Classical Heisenberg spins on the square bilayer, with J₁, J₁′, J₂, J₃ and J₄

The infinite square bilayer consists of the integer points (x, y, z) with z = 0 or 1, with metric R² = x² + y² + z². Each site has a classical unit vector S in three dimensions, and H = Σ J Sᵢ·Sⱼ, counting each pair once, with couplings labelled by symmetry class.

class | R² | example | pairs per site
1 | 1 | (0,0,0) to (1,0,0), Δz = 0 | 2
1′ | 1 | (0,0,0) to (0,0,1), Δz = ±1 | 1/2
2 | 2 | (0,0,0) to (1,0,1), Δz = ±1 | 2
3 | 3 | (0,0,0) to (1,1,1) | 2
4 | 4 | (0,0,0) to (2,0,0) | 2

Bound the ground-state energy per site, E₀, for (J₁, J₁′, J₂, J₃, J₄) = (−4, −1, 1, 2, 4), (−10, 7, 5, 3, 2), (6, 6, 2, 5, 6) and (8, 5, −1, 2, 2).

Decimal bounds are rounded outwards (lower ones down, upper ones up). The field that saturates the spins is rounded up, and gaps come from the printed bounds.

The Luttinger–Tisza method relaxes |S| = 1 on every site to ⟨|S|²⟩ = 1 on average. The energy is then a quadratic form in Fourier modes, so E₀ ≥ min λ(k), where λ is the lowest eigenvalue of Λ = ½ Σ J e^(ik·r), summed over the separations r from one sublattice to another. Here k·r = ux + vy, and the sublattices are those of (0,0,0) and (0,0,1). The nonzero upper entries are
Λ₁₁ = Λ₂₂ = J₁(cos u + cos v) + J₄(cos 2u + cos 2v)
Λ₁₂ = (1/2)J₁′ + J₂(cos u + cos v) + 2J₃ cos u cos v

Symmetric points of the zone, with some exact eigenvalues, are:
k₁ = (0°, 0°): (4J₁ − J₁′ − 4J₂ − 4J₃ + 4J₄)/2, (4J₁ + J₁′ + 4J₂ + 4J₃ + 4J₄)/2
k₂ = (180°, 0°): (J₁′ − 4J₃ + 4J₄)/2, (4J₃ + 4J₄ − J₁′)/2
k₃ = (180°, 180°): (4J₂ + 4J₄ − 4J₁ − J₁′ − 4J₃)/2, (J₁′ + 4J₃ + 4J₄ − 4J₁ − 4J₂)/2

For (−4, −1, 1, 2, 4), in terms of each class's mean C = ⟨Sᵢ·Sⱼ⟩, the energy per site is E = −8C₁ − (1/2)C₁′ + 2C₂ + 4C₃ + 8C₄ ≥ −45/2. A squared sum of the spins a, b, c, … of a cluster is never negative, and averaging it over the cluster's symmetry images constrains these means. Brackets give the classes of its pairs. Elaborate squares can do better than simple ones, but are listed only where they match the best bound from λ.
On the straight row a (0,0,0), b (1,0,0), c (2,0,0) [ab, bc in class 1; ac in 4], L₁ = ⟨|a − b + c|²⟩ = 3 − 4C₁ + 2C₄ ≥ 0.
On the 4-site cluster a (−1,0,0), b (0,0,0), c (1,0,0), d (0,0,1) [ab, bc in 1; bd in 1′; ad, cd in 2; ac in 4], ⟨|a − b + c + d|²⟩ = 4 − 4C₁ − 2C₁′ + 4C₂ + 2C₄, so L₂ = 2 − 2C₁ − C₁′ + 2C₂ + C₄ ≥ 0.
On (0,0,0), (2,0,0), (1,0,1) [ac, bc in 2; ab in 4], L₃ = ⟨|a + b + c|²⟩ = 3 + 4C₂ + 2C₄ ≥ 0.
On the tetrahedron a (−1,0,0), b (1,0,0), c (0,−1,1), d (0,1,1) [ac, ad, bc, bd in 3; ab, cd in 4], ⟨|a + b + c + d|²⟩ = 4 + 8C₃ + 4C₄, so L₄ = 1 + 2C₃ + C₄ ≥ 0. So E + 21/2 = (7/4)L₁ + (1/2)L₂ + (1/4)L₃ + 2L₄ + (3/2)(1 + C₄) ≥ 0.
In floating point, λ = −11/2, 7/2, 29/2 at the symmetric points. The least found is −115/12, at k = (65.4°, 65.4°). A grid of N steps along each reciprocal period misses at most B(2π/N)²/8, where B sums bounds on Λ's second derivatives in those phases. With B = 50, the grids N = 8, 64, 8192 (refined only where needed, in interval arithmetic) have the least λ = −8.5711, −9.5695, −9.5833, and so prove E₀ ≥ −12.5, −9.630, −9.5834.
Coplanar spins at azimuth k·r + φ on the site at r (one φ for each sublattice), with k = (65.4°, 65.4°), φ = (0°, 180°), all at polar angle 90° (as whenever none is given), have C = (0.41628, −1, −0.41628, −0.17329, −0.65342) and E ≤ −9.5833. So −9.5834 ≤ E₀ ≤ −9.5833. Relative to the size of the upper bound, the gaps were 135% (bonds), 9.6% (squares) and 0.0010% (Luttinger–Tisza, all from the grid and rounding). The lower bound used only ⟨|S|²⟩ = 1, so it holds for every mode. The uniform mode has eigenvalue 11/2, so at magnetization M, E ≥ −9.5834 + 15.0834M², and a field h ≥ 30.17, which adds −hM, saturates the spins.

For (−10, 7, 5, 3, 2), E = −20C₁ + (7/2)C₁′ + 10C₂ + 6C₃ + 4C₄ ≥ −87/2. Better, E + 71/2 = L₂ + 3L₄ + 18(1 − C₁) + (9/2)(1 + C₁′) + 8(1 + C₂) ≥ 0.
Here λ = −71/2, 3/2, 47/2 at the symmetric points. The least found is −71/2, at k₁.
Collinear spins with k = (0°, 0°), φ = (0°, 180°) have C = (1, −1, −1, −1, 1) and E = −71/2. So E₀ = −71/2. The gaps were 23% (bonds) and 0 (squares).

For (6, 6, 2, 5, 6), E = 12C₁ + 3C₁′ + 4C₂ + 10C₃ + 12C₄ ≥ −41.
On the sites of L₁, L₅ = ⟨|a + b + c|²⟩ = 3 + 4C₁ + 2C₄ ≥ 0.
On a (−1,0,0), b (0,0,0), c (1,0,0), d (0,−1,1), e (0,0,1), f (0,1,1) [ab, bc, de, ef in 1; be in 1′; ae, bd, bf, ce in 2; ad, af, cd, cf in 3; ac, df in 4], ⟨|a + b + c + d + e + f|²⟩ = 6 + 8C₁ + 2C₁′ + 8C₂ + 8C₃ + 4C₄, so L₆ = 3 + 4C₁ + C₁′ + 4C₂ + 4C₃ + 2C₄ ≥ 0.
On the sites of L₃, L₇ = ⟨|a + b − c|²⟩ = 3 − 4C₂ + 2C₄ ≥ 0. So E + 17 = (1/2)L₅ + (5/2)L₆ + (3/2)L₇ + (1/2)(1 + C₁′) + 3(1 + C₄) ≥ 0.
Here λ = 7, 5, −9 at the symmetric points. The least found is −113/7, at k = (106.6°, 106.6°). With B = 84, the grids N = 8, 64, 8192 have the least λ = −15, −16.1426, −16.14286, and so prove E₀ ≥ −21.5, −16.25, −16.1429.
Coplanar spins with k = (106.6°, 106.6°), φ = (0°, 180°) have C = (−0.28569, −1, 0.28569, −0.08162, −0.83676) and E ≤ −16.1428. So −16.1429 ≤ E₀ ≤ −16.1428. The gaps were 154% (bonds), 5.3% (squares) and 0.00062% (Luttinger–Tisza, all from the grid and rounding).

For (8, 5, −1, 2, 2), E = 16C₁ + (5/2)C₁′ − 2C₂ + 4C₃ + 4C₄ ≥ −57/2.
On the sites of L₁, ⟨|a + 2b + c|²⟩ = 6 + 8C₁ + 2C₄, so L₈ = 3 + 4C₁ + C₄ ≥ 0. So E + 41/2 = 2L₄ + 2L₈ + 8(1 + C₁) + (5/2)(1 + C₁′) + 2(1 − C₂) ≥ 0.
Here λ = 31/2, 5/2, −41/2 at the symmetric points. The least found is −41/2, at k₃.
Collinear spins with k = (180°, 180°), φ = (0°, 180°) have C = (−1, −1, 1, −1, 1) and E = −41/2. So E₀ = −41/2. The gaps were 39% (bonds) and 0 (squares).